Anticommuting sets for eight Majorana fermions with seven couplings

The γᵢ are Hermitian, with γᵢγⱼ + γⱼγᵢ = 2δᵢⱼ, and act on 16 states, of both fermion parities. A string is a Hermitian product such as iγ₁γ₂, and squares to 1. Enclose the lowest eigenvalue E₀ of
  (a) H = −3iγ₂γ₃ − 3iγ₃γ₇ + 2γ₁γ₂γ₅γ₇ + 3γ₁γ₃γ₅γ₈ + 3γ₂γ₄γ₆γ₇ − 4γ₂γ₅γ₆γ₈ + 3γ₃γ₄γ₇γ₈
  (b) H = iγ₂γ₃ − iγ₃γ₇ + 2γ₁γ₂γ₅γ₇ − γ₁γ₃γ₅γ₈ − 3γ₂γ₄γ₆γ₇ − 3γ₂γ₅γ₆γ₈ − γ₃γ₄γ₇γ₈

Bounds are rounded outwards (lower ones down, upper ones up). Percentages come from the rounded numbers as printed.

(a) Giving each term its own lowest eigenvalue, E₀ ≥ −21. These terms anticommute:
  iγ₂γ₃ with iγ₃γ₇, γ₁γ₂γ₅γ₇, γ₁γ₃γ₅γ₈, γ₂γ₄γ₆γ₇, γ₂γ₅γ₆γ₈, γ₃γ₄γ₇γ₈
  iγ₃γ₇ with γ₁γ₂γ₅γ₇, γ₁γ₃γ₅γ₈, γ₂γ₄γ₆γ₇
  γ₁γ₂γ₅γ₇ with γ₃γ₄γ₇γ₈
  γ₂γ₅γ₆γ₈ with γ₃γ₄γ₇γ₈
A sum Σ aP of mutually anticommuting strings squares to Σ a², so it is at least −√(Σ a²). Splitting the terms into such groups,
  −3iγ₂γ₃ − 4γ₂γ₅γ₆γ₈ + 3γ₃γ₄γ₇γ₈ ≥ −√(9 + 16 + 9) = −√34
  −3iγ₃γ₇ + 3γ₂γ₄γ₆γ₇ ≥ −√(9 + 9) = −3√2
  2γ₁γ₂γ₅γ₇ + 3γ₁γ₃γ₅γ₈ ≥ −5 (term by term)
and E₀ ≥ −5 − 3√2 − √34 ≥ −15.0736.

Putting a = ⟨P⟩ gives Σ⟨P⟩² ≤ 1 on any such set. These inequalities can be added with weights, even where the sets overlap. The weighted sets
  3 × {iγ₂γ₃, iγ₃γ₇, γ₂γ₄γ₆γ₇}
  3 × {iγ₂γ₃, iγ₃γ₇, γ₁γ₃γ₅γ₈}
  2 × {iγ₂γ₃, γ₁γ₂γ₅γ₇, γ₃γ₄γ₇γ₈}
  4 × {iγ₂γ₃, γ₂γ₅γ₆γ₈, γ₃γ₄γ₇γ₈}
add up to 12⟨iγ₂γ₃⟩² + 6⟨iγ₃γ₇⟩² + 2⟨γ₁γ₂γ₅γ₇⟩² + 3⟨γ₁γ₃γ₅γ₈⟩² + 3⟨γ₂γ₄γ₆γ₇⟩² + 4⟨γ₂γ₅γ₆γ₈⟩² + 6⟨γ₃γ₄γ₇γ₈⟩² ≤ 12. By Cauchy–Schwarz, with each squared coupling divided by its coefficient in that sum,
  ⟨H⟩² ≤ 12·(9/12 + 9/6 + 4/2 + 9/3 + 9/3 + 16/4 + 9/6) = 189,
so E₀ ≥ −3√21 ≥ −13.7478.

For an upper bound, start from the state with γ₁γ₂γ₅γ₇ = γ₂γ₄γ₆γ₇ = γ₁γ₃γ₅γ₈ = −1, γ₂γ₅γ₆γ₈ = 1. With c = cos θ and s = sin θ, U = exp(iθG/2) has U†PU = cP + i·sPG if P anticommutes with G. Apply U in turn for
  G = iγ₁γ₂γ₃γ₄γ₅γ₈, c₁ = 15/17, s₁ = 8/17
  G = γ₂γ₃γ₄γ₆, c₂ = 12/13, s₂ = −5/13
  G = γ₃γ₄γ₆γ₇, c₃ = 40/41, s₃ = 9/41
Only products of the fixed strings have nonzero means in the starting state, so ⟨iγ₂γ₃⟩ = c₂s₃ = 108/533, ⟨iγ₃γ₇⟩ = −s₂ = 5/13, ⟨γ₁γ₂γ₅γ₇⟩ = −c₁c₂c₃ = −7200/9061, ⟨γ₁γ₃γ₅γ₈⟩ = ⟨γ₂γ₄γ₆γ₇⟩ = −c₂c₃ = −480/533, ⟨γ₂γ₅γ₆γ₈⟩ = c₁c₃ = 600/697, ⟨γ₃γ₄γ₇γ₈⟩ = −s₁c₃ = −320/697. This gives ⟨H⟩ = −3·(108/533) − 3·(5/13) + 2·(−7200/9061) + 3·(−480/533) + 3·(−480/533) − 4·(600/697) + 3·(−320/697) ≤ −13.5749.

Hence −13.7478 ≤ E₀ ≤ −13.5749, a gap of 1.3% of the trial energy's depth below the spectrum's mean (at 0). Numerically (uncertified) E₀ ≈ −13.6058, so the lower bound has 82% of the slack. In the numerical ground state the sets have Σ⟨P⟩² ≈ 1.00, 1.00, 0.91, 1.00. Equality in the bound would need, among other things, ⟨iγ₃γ₇⟩ ≈ 0.44 and ⟨γ₁γ₂γ₅γ₇⟩ ≈ −0.87, where that state has 0.35 and −0.81.

(b) Term by term, E₀ ≥ −12. Grouping the terms,
  iγ₂γ₃ − iγ₃γ₇ − 3γ₂γ₄γ₆γ₇ ≥ −√(1 + 1 + 9) = −√11
  −3γ₂γ₅γ₆γ₈ − γ₃γ₄γ₇γ₈ ≥ −√(9 + 1) = −√10
  2γ₁γ₂γ₅γ₇ − γ₁γ₃γ₅γ₈ ≥ −3 (term by term)
and E₀ ≥ −3 − √10 − √11 ≥ −9.4790.

The weighted sets
  1 × {iγ₂γ₃, iγ₃γ₇, γ₁γ₂γ₅γ₇}
  3 × {iγ₂γ₃, iγ₃γ₇, γ₂γ₄γ₆γ₇}
  1 × {iγ₂γ₃, iγ₃γ₇, γ₁γ₃γ₅γ₈}
  1 × {iγ₂γ₃, γ₁γ₂γ₅γ₇, γ₃γ₄γ₇γ₈}
  3 × {iγ₂γ₃, γ₂γ₅γ₆γ₈, γ₃γ₄γ₇γ₈}
add up to 9⟨iγ₂γ₃⟩² + 5⟨iγ₃γ₇⟩² + 2⟨γ₁γ₂γ₅γ₇⟩² + ⟨γ₁γ₃γ₅γ₈⟩² + 3⟨γ₂γ₄γ₆γ₇⟩² + 3⟨γ₂γ₅γ₆γ₈⟩² + 4⟨γ₃γ₄γ₇γ₈⟩² ≤ 9. By Cauchy–Schwarz,
  ⟨H⟩² ≤ 9·(1/9 + 1/5 + 4/2 + 1 + 9/3 + 9/3 + 1/4) = 1721/20,
so E₀ ≥ −9.2764.

For an upper bound, start from the state with γ₁γ₂γ₅γ₇ = −1, γ₂γ₄γ₆γ₇ = γ₁γ₃γ₅γ₈ = γ₂γ₅γ₆γ₈ = 1. Apply U in turn for
  G = iγ₂γ₃γ₄γ₅γ₆γ₇, c₁ = 40/41, s₁ = −9/41
  G = γ₁γ₅γ₇γ₈, c₂ = 40/41, s₂ = 9/41
Then ⟨iγ₂γ₃⟩ = 0, ⟨iγ₃γ₇⟩ = s₂ = 9/41, ⟨γ₁γ₂γ₅γ₇⟩ = −c₁c₂ = −1600/1681, ⟨γ₁γ₃γ₅γ₈⟩ = ⟨γ₂γ₄γ₆γ₇⟩ = c₂ = 40/41, ⟨γ₂γ₅γ₆γ₈⟩ = c₁ = 40/41, ⟨γ₃γ₄γ₇γ₈⟩ = −s₁ = 9/41. This gives ⟨H⟩ = −9/41 + 2·(−1600/1681) − 40/41 − 3·(40/41) − 3·(40/41) − 9/41 ≤ −9.1719.

Hence −9.2764 ≤ E₀ ≤ −9.1719, a gap of 1.1% of the trial energy's depth below the spectrum's mean (at 0). Numerically E₀ ≈ −9.2369, so the upper bound has 62% of the slack. In the ground state the sets have Σ⟨P⟩² ≈ 0.96, 1.00, 1.00, 0.97, 1.00. Equality in the bound would need, among other things, ⟨γ₃γ₄γ₇γ₈⟩ ≈ 0.24 and ⟨iγ₃γ₇⟩ ≈ 0.19, where that state has 0.20 and 0.17.